10 repelling beads joined by 13 springs

Classical beads a to j move in three dimensions. Each of the springs ab, bc, bg, bi, cd, cg, de, df, ef, eh, ej, fg, hi has the energy r²/2, and each of the 45 pairs of beads adds −ln r, r being their distance. Springs can cross. Enclose the lowest energy E₀.

Bounds are rounded outwards (lower ones down, upper ones up), the best c down, and energies in other dimensions up. Gaps come from the printed bounds.

For any w > 0, −ln r ≥ m(w) − wr²/2 with m = (1 + ln w)/2, and equality at w = 1/r². Giving each pair a weight w leaves Σ m(w) plus a quadratic form in the positions, with the matrix Ω = L − L(w), where L is the springs' graph Laplacian and L(w) that of the weights. So Ω ⪰ 0 proves E₀ ≥ Σ m(w).

Equal weights. The degrees are 1, 4, 3, 3, 4, 3, 3, 2, 2, 1, and det(λ − L) = λ(λ − 1)²(λ − 2)(λ − 3)²(λ − 5)²(λ² − 6λ + 3). Its lowest nonzero root, 0.5505, must cover the eigenvalue 10w of L(w), so w = 0.05505 and E₀ ≥ −42.74.

Paths. There are 13, 18, 11, 2, 1 pairs at graph distances D = 1, 2, 3, 4, 5. Try w = c/D². By Cauchy–Schwarz a pair's r² is at most D times the sum of r² along a shortest path, so it loads each spring there by c/D, shared equally among such paths. The loads, divided by c, are
bi eh: 1 + 4/2 + (10/3)/3 + (2/3)/4 + (1/3)/5 = 4.3444
ab ej: 1 + 3/2 + 3/3 + 1/4 + 1/5 = 3.95
cd fg: 1 + 3/2 + (10/3)/3 + (2/3)/4 + (1/3)/5 = 3.8444
hi: 1 + 2/2 + (13/3)/3 + (2/3)/4 + (1/3)/5 = 3.6778
bc bg de ef: 1 + 3/2 + (7/3)/3 + (2/3)/4 + (1/3)/5 = 3.5111
cg df: 1 + 1/2 = 1.5
Loads up to 1 keep Ω ⪰ 0, so c ≈ 0.2302. The unrounded c gives m ≈ −0.2344, −0.9276, −1.3331, −1.6207, −1.8439 and E₀ ≥ −39.50. Testing Ω directly allows c = 0.3109, for −32.73.

Free weights. E is convex in the Gram matrix of the beads, so its minimum in 9 dimensions is easy to find, and its unrounded distances give the best w, here rounded down.
pairs | D | r | w | m
ab ej | 1 | 2.044 | 0.239 | −0.2156
bc bg de ef | 1 | 1.774 | 0.317 | −0.0744
bi eh | 1 | 2.190 | 0.208 | −0.2851
cd fg | 1 | 2.058 | 0.236 | −0.2220
cg df | 1 | 1.020 | 0.961 | 0.4801
hi | 1 | 1.978 | 0.255 | −0.1832
ac ag dj fj | 2 | 3.570 | 0.0784 | −0.7730
ai hj | 2 | 3.680 | 0.0738 | −0.8032
bd bf ce eg | 2 | 3.529 | 0.0803 | −0.7610
bh ei | 2 | 3.707 | 0.0727 | −0.8107
cf dg | 2 | 2.297 | 0.189 | −0.3330
ci dh fh gi | 2 | 2.997 | 0.111 | −0.5991
ad af cj gj | 3 | 5.517 | 0.0328 | −1.2087
ah ij | 3 | 5.526 | 0.0327 | −1.2102
be | 3 | 4.522 | 0.0489 | −1.0090
ch di fi gh | 3 | 3.613 | 0.0765 | −0.7852
ae bj | 4 | 6.561 | 0.0232 | −1.3818
aj | 5 | 8.595 | 0.0135 | −1.6525
Ω has the diagonal 0.395, 2.614, 0.918, 0.918, 2.614, 0.918, 0.918, 0.983, 0.983, 0.395, and exact elimination finds only the positive pivots 0.395, 1.15, 0.656, 0.142, 0.300, 0.471, 0.01, 0.07, 0.001. So E₀ ≥ −29.214. Weights of 14 digits (<0.01 s) give −29.180179, and with the best of 150 descents in 3D,
−29.180179 ≤ E₀ ≤ −29.180178.

Relative to the spring energy, which the virial theorem fixes at 22.5, the gap is 60% with equal weights, 46% with paths, 16% with the best c and under 0.0001% with free weights. The relaxed optimum spans 3 dimensions (numerically), with Σx² = 53.4, 11.8, 1.04 along its principal axes. The best energies found in 1D (−15.9051) and in 2D (−28.8877) obey the same bound.